Weighted clusters for the spin-1 bilinear-biquadratic model on the pendant-spin hyperkagome lattice, J = (1, 1), b = −1

Spins 1 sit on the infinite hyperkagome lattice with one extra site hanging from every site. Its 3D cell has twelve sites (A1 to A6, B1 to B6), and A4(0,1,0) is A4 shifted by (0,1,0) cells. Each cell's 18 bonds form two symmetry classes:
class 1, J₁ = 1: A1–A2, A1–A3, A1–A4, A1–A5, A2–A4(0,1,0), A2–A5, A2–A6(0,1,0), A3–A4, A3–A5(0,0,1), A3–A6(−1,0,0), A4–A6, A5–A6(−1,0,−1) (making a connected net)
class 2, J₂ = 1: A1–B1, A2–B3, A3–B5, A4–B4, A5–B2, A6–B6 (to the pendant sites, making dimers)
H = Σ J [Sᵢ·Sⱼ + b (Sᵢ·Sⱼ)²] counts each bond once, with b = −1 and ħ = 1. Bound the ground-state energy per site, e.

Bounds are rounded outwards (lower ones down, upper ones up). Unless stated otherwise, gaps and percentages come from the printed numbers.

Let c₁, c₂ be the means of ⟨S·S⟩ over each class and q₁, q₂ those of ⟨(S·S)²⟩ over each class. Then e = c₁ + 0.5 c₂ − q₁ − 0.5 q₂. One bond has S·S = −2, −1, 1 at total spin 0, 1, 2, with levels −6, −2, 0. Term by term, e ≥ −(3/2) × 6 = −9.0000.

Any state bounds e from above. These repeat a unit along the given cell vectors, perhaps with commuting or disjoint gates on top, so that interval arithmetic can evaluate them on the infinite lattice.
optimized unit | repeated by | e ≤
twelve unentangled spins | (1,0,0) (0,1,0) (0,0,1) | −3.6078
four 6-site clusters | (1,1,0) (1,0,1) (0,1,1) | −4.5447
one 10-site and one 2-site cluster joined by two 3-site gates | (1,0,0) (0,1,0) (0,0,1) | −4.5736

For Anderson's cluster bound, spread one cell's total couplings, 12 for c₁, 6 for c₂, −12 for q₁ and −6 for q₂, over the matching terms in a cluster, to make an operator W. Averaged over its symmetry copies, ⟨W⟩ = 12e in the ground state, so e ≥ λ/12 for its lowest eigenvalue λ. The weights can be tuned, and other terms added with weights that cancel over equivalent places, since neither changes that average. These are six of 30 clusters tried with tuned weights, each the best trade-off of bound and simplicity in its size range, except III, picked as a weaker contrast:
I, a class-1 triangle with one of its nine neighbours: A1, A2, A5, B3
II, A1 with four of its five neighbours: A1, A2, A5, A3, B1
III, a class-1 triangle with three of its nine neighbours: A1, A2, A5, B1, B2, B3
IV, A1 with its five neighbours and one further site: A1, A2, A5, A3, A4, B1, B2
V, a class-1 triangle with five of its nine neighbours: A1, A2, A5, B3, A4(0,1,0), A6(0,1,0), B1, B2
VI, a class-1 bond with its seven neighbours and one further site: A1, A2, A5, B2, A3, A6(0,1,0), A4, A4(0,1,0), B1, B3

The table has certified lower bounds on e, with the number of free weights in brackets. The gap is from a row's best bound to the best trial state's energy, relative to 2.5736, that state's depth below the infinite-temperature energy −2.
cluster | sites | bonds by class | equal weights | tuned weights | added pair terms | added four-site terms | gap | seconds
I | 4 | 3+1 | −5.9664 | −5.1450 (2) | none free | none free | 22% | <0.1
II | 5 | 4+1 | −5.6831 | −4.9861 (6) | −4.9605 (10) | −4.9597 (13) | 15% | 0.2
III | 6 | 3+3 | −5.1151 | none free | none free | none free | 21% | <0.1
IV | 7 | 6+2 | −5.3894 | −4.8411 (12) | −4.8270 (26) | −4.8206 (62) | 9.6% | 3
V | 8 | 6+3 | −5.3719 | −4.8271 (8) | −4.8159 (16) | −4.8053 (41) | 9.0% | 8
VI | 10 | 9+3 | −5.5141 | −4.8027 (10) | −4.7967 (28) | not run | 8.7% | 36
On VI, tuned weights close 76% of the gap from −5.5141 and added pair terms 0.64%. The 5 sites of II beat the 6 of III by 0.1554.

Number the sites of V from 1 to 8. Each row's terms share its weight evenly.
for | terms | equal weight | mean in a ground state of that W | tuned weight
c₁ | 1–2, 2–3 | 4 | −0.383 | 4.48
c₁ | 1–3 | 2 | −0.423 | 2.44
c₁ | 2–5, 2–6 | 4 | −0.059 | 3.48
c₁ | 5–6 | 2 | −1.879 | 1.6
c₂ | 1–7, 3–8 | 4 | −1.865 | −0.74
c₂ | 2–4 | 2 | −1.757 | 6.74
q₁ | 1–2, 2–3 | −4 | 1.733 | −6.48
q₁ | 1–3 | −2 | 1.765 | 0.39
q₁ | 2–5, 2–6 | −4 | 1.670 | −6.41
q₁ | 5–6 | −2 | 3.879 | 0.5
q₂ | 1–7, 3–8 | −4 | 3.736 | −1.58
q₂ | 2–4 | −2 | 3.636 | −4.42
Equal weights let q₁ be 1.670 on 2–5 but 3.879 on the equivalent 5–6. Tuning gives these two terms the weights −3.2 and 0.50, and both means become 1.804 in a mixture of the tuned W's lowest states. For total Sᶻ = 0, 1, 2, 3, 4, W's lowest levels are −57.9267, −57.9265, −57.9212, −57.3365, −57.3365, and no other sector goes below the least of them. With these rounded weights, interval Cholesky factorization proves W ≥ −57.9268, so e ≥ −4.8273. The table's −4.8271 comes from a separate certificate, with the weights tuned to seven decimals.

That optimum still tells apart operators that the lattice makes equivalent. Added terms equalize the sets (a), (b) and (c) in turn, each the best of up to four tried, using seven of the eight further free weights.
set | added terms | mean just before its turn | weight
(a) | S·S on 1–4, 3–4 | 0.379 | 5.89
(a) | S·S on 1–8, 3–7 | 0.334 | −5.93
(a) | S·S on 2–7, 2–8 | 0.387 | −3.01
(a) | S·S on 4–5, 4–6 | 0.382 | 3.05
(b) | (S·S)² on 1–4, 3–4 | 1.317 | 3.71
(b) | (S·S)² on 1–8, 3–7 | 1.289 | −3.9
(b) | (S·S)² on 2–7, 2–8 | 1.293 | −1.95
(b) | (S·S)² on 4–5, 4–6 | 1.322 | 2.14
(c) | (S·S)² on 4–7, 4–8 | 1.786 | −0.68
(c) | (S·S)² on 7–8 | 1.823 | 0.68
The twelve earlier weights are now 6.47, −0.26, 4.49, 1.3, 0.29, 5.71, −5.87, 0.39, −6.9, 0.38, −0.99, −5.01. With this rounding, W ≥ −57.8003, so e ≥ −4.8167, a gain of 0.0106. With unrounded weights, the three steps bring 20.5%, 68.9% and 10.6% of the gain. The table's −4.8159 comes from a separate certificate, with all 16 free weights tuned to seven decimals.

The best lower bound is the table's entry for VI with added pair terms, whose certificate isn't printed. So −4.7967 ≤ e ≤ −4.5736, which is 0.9658 to 1.1889 below the unentangled state's −3.6078. Diagonalizing 12 sites with periods (1,0,0) (0,1,0) (0,0,1) gives an uncertified −4.7280.
uncertified mean | optimum of cluster VI | best trial state | difference × coefficient in e
c₁ | −0.4314 | −0.2290 | 0.2024
c₂ | −1.7116 | −1.8614 | −0.0749
q₁ | 1.7843 | 1.5552 | 0.2291
q₂ | 3.4504 | 3.7176 | −0.1336
The last column adds up to 0.2230, which differs from cluster VI's gap of 0.2231 owing to rounding.

Retuning cluster V, without added terms, at other values of b gives these bounds, beside its uncertified means:
b | e ≥ | c₁ | c₂ | q₁ | q₂
−1.75 | −7.4913 | −0.42 | −1.62 | 1.87 | 3.41
−1.5 | −6.5987 | −0.43 | −1.65 | 1.85 | 3.42
−1.25 | −5.7102 | −0.44 | −1.68 | 1.83 | 3.43
−0.75 | −3.9513 | −0.47 | −1.73 | 1.78 | 3.42
−0.5 | −3.0860 | −0.50 | −1.74 | 1.74 | 3.38
0 | −1.4189 | −0.59 | −1.65 | 1.64 | 3.07
Used as a trial state at another b, the original ground state has energy e + (q₁ + 0.5 q₂)(b + 1), which can't be below that row's bound. Since e ≤ −4.5736, b = 0 gives q₁ + 0.5 q₂ ≥ (−1.4189 + 4.5736)/1 ≥ 3.154 and b = −1.75 gives q₁ + 0.5 q₂ ≤ (−7.4913 + 4.5736)/(−0.75) ≤ 3.891.